Sturmian bounds for He₂H⁴⁺ as a bent triatomic

Nuclei 1–3, of charges 2, 2, 1, are fixed in the xy plane with R₁₂ = 4, R₂₃ = 4 and an angle of 90° at 2, which the x axis bisects. An electron in ℝ³, at distances r₁, r₂, r₃ from them, has H = −½Δ − 2/r₁ − 2/r₂ − 1/r₃ in atomic units. We enclose its ground energy E.

Bounds are rounded outwards (lower ones down, upper ones up), and the ratios Mv/v up for E's lower bound and down for its upper one. Gaps and percentages of −E come from the printed bounds.

The point group is Cs, and no two sites are equivalent. The table gives the distances Rᵢⱼ, the potential of the other charges Zⱼ, and ⟨H⟩ (rounded up) in each nucleus's own 1s orbital. Distances, overlaps and matrices are shown rounded, but used unrounded.
site | to 1 | to 2 | to 3 | Σ Zⱼ/Rᵢⱼ | 1s energy
1 | 0 | 4 | 5.66 | 0.677 | −2.67
2 | 4 | 0 | 4 | 0.750 | −2.74
3 | 5.66 | 4 | 0 | 0.854 | −1.35
Site 2 gives E ≤ −2.74, and merging all 5 units of charge gives E ≥ −12.5.

In the inner product of −½Δ + k²/2, k/rᵢ = Σₙ Pᵢₙ/n, where Pᵢₙ projects on the n² Sturmians of shell n about site i (hydrogen orbitals, all with exponent k). So H ≥ −k²/2 exactly when K = Σ ZᵢPᵢₙ/n is at most k (Birman–Schwinger). Past shell N, replacing 1/n by 1/(N+1) raises K and gives a lower bound on E, while replacing it by 0 gives an upper bound. As Σₙ Pᵢₙ = 1, either leaves a finite matrix.

For N = 1, K ≤ 2.5 + ½Σ ZᵢPᵢ₁, and that sum's nonzero eigenvalues are those of Mᵢⱼ = S(Rᵢⱼ)Zⱼ, with the overlap S(R) = (1+kR)e^(−kR). For a positive v, the top one lies between the least and greatest (Mv)ᵢ/vᵢ (Collatz–Wielandt). At k = 3.55, S(4) = 1.0×10⁻⁵ and the rest are under 0.0005. With v = 1 the greatest ratio is 2.001. So K ≤ 2.5 + 2.001/2 ≤ 3.55, and E ≥ −6.30125.
For the upper bound, K ≥ Σ ZᵢPᵢ₁. At k = 1.98, S(4) = 0.0032 and the rest are under 0.0005. Here are M and a v:
M | 1 | 2 | 3 | v | Mv/v
1 | 2 | 0.006 | <0.001 | 1 | 2.006
2 | 0.006 | 2 | 0.003 | 1 | 2.006
3 | <0.001 | 0.006 | 1 | 0 | –
So K reaches 2.006 ≥ 1.98, and E ≤ −1.9602.

More shells, with k tuned, give these bounds in interval arithmetic. Only functions invariant under Cs are needed, as the ground state is positive.
N | functions | tail 5/(N+1) | lower | upper | gap/(−E) | time
1 | 3 | 5/2 | −6.13 | −2.01 | 152% | 30 ms
2 | 12 | 5/3 | −4.51 | −2.01 | 92% | 20 ms
3 | 30 | 5/4 | −3.79 | −2.03 | 65% | 20 ms
4 | 60 | 1 | −3.39 | −2.14 | 46% | 30 ms
6 | 168 | 5/7 | −3.01 | −2.44 | 21% | 90 ms
8 | 360 | 5/9 | −2.88 | −2.59 | 11% | 0.3 s
12 | 1092 | 5/13 | −2.80 | −2.69 | 4.1% | 2.9 s
14 | 1680 | 1/3 | −2.784 | −2.711 | 2.7% | 5.9 s
From N = 8 to 14 the gap falls like N^−2.5. At N = 14 the printed upper bound still doesn't beat site 2's single orbital, −2.74. An uncertified Ritz calculation in 183 Gaussians gives −2.754.

A cut only misprices the weight beyond it. Here, uncertified, are the N = 14 trial state's weights ⟨Pᵢₙ⟩ in percent, the Gaussians' ⟨1/rᵢ⟩ = −∂E/∂Zᵢ, and the same derivative of the N = 2 lower bound.
site | n=1 | 2 | 3 | 4 | 5 | 6 | 7 | 8 | n>8 | ⟨1/rᵢ⟩ | at N=2
1 | 0.9 | 0.1 | 0.5 | 3.2 | 11.1 | 19.3 | 15.6 | 9.2 | 40.1 | 0.271 | 2.00
2 | 95.2 | 3.8 | 0.1 | 0.1 | 0.1 | 0.2 | 0.1 | 0.1 | 0.3 | 1.97 | 2.00
3 | <0.1 | <0.1 | 0.4 | 2.9 | 10.9 | 19.7 | 16.0 | 9.0 | 41.1 | 0.250 | 1.00
So ⟨−½Δ⟩ ≈ −2.754 + 2×0.271 + 2×1.97 + 0.250 ≈ 2.0. Cutting only some sites from 8 shells to 2 drops the lower bound from −2.875 to −3.887 for {1} (37% of −E), −3.860 for {2} (36%) and −3.346 for {3} (17%).

Changing the charge of {3}, at N = 8:
charge | E
0.25 | [−2.66, −2.44]
0.5 | [−2.73, −2.49]
0.75 | [−2.81, −2.54]
1 | [−2.88, −2.59]
1.25 | [−2.95, −2.64]
1.5 | [−3.03, −2.69]
E is concave in it, with slope −⟨1/r₃⟩. So the chords from 1 to 0.25 and 1.5 prove only ⟨1/r₃⟩ ≤ 0.880.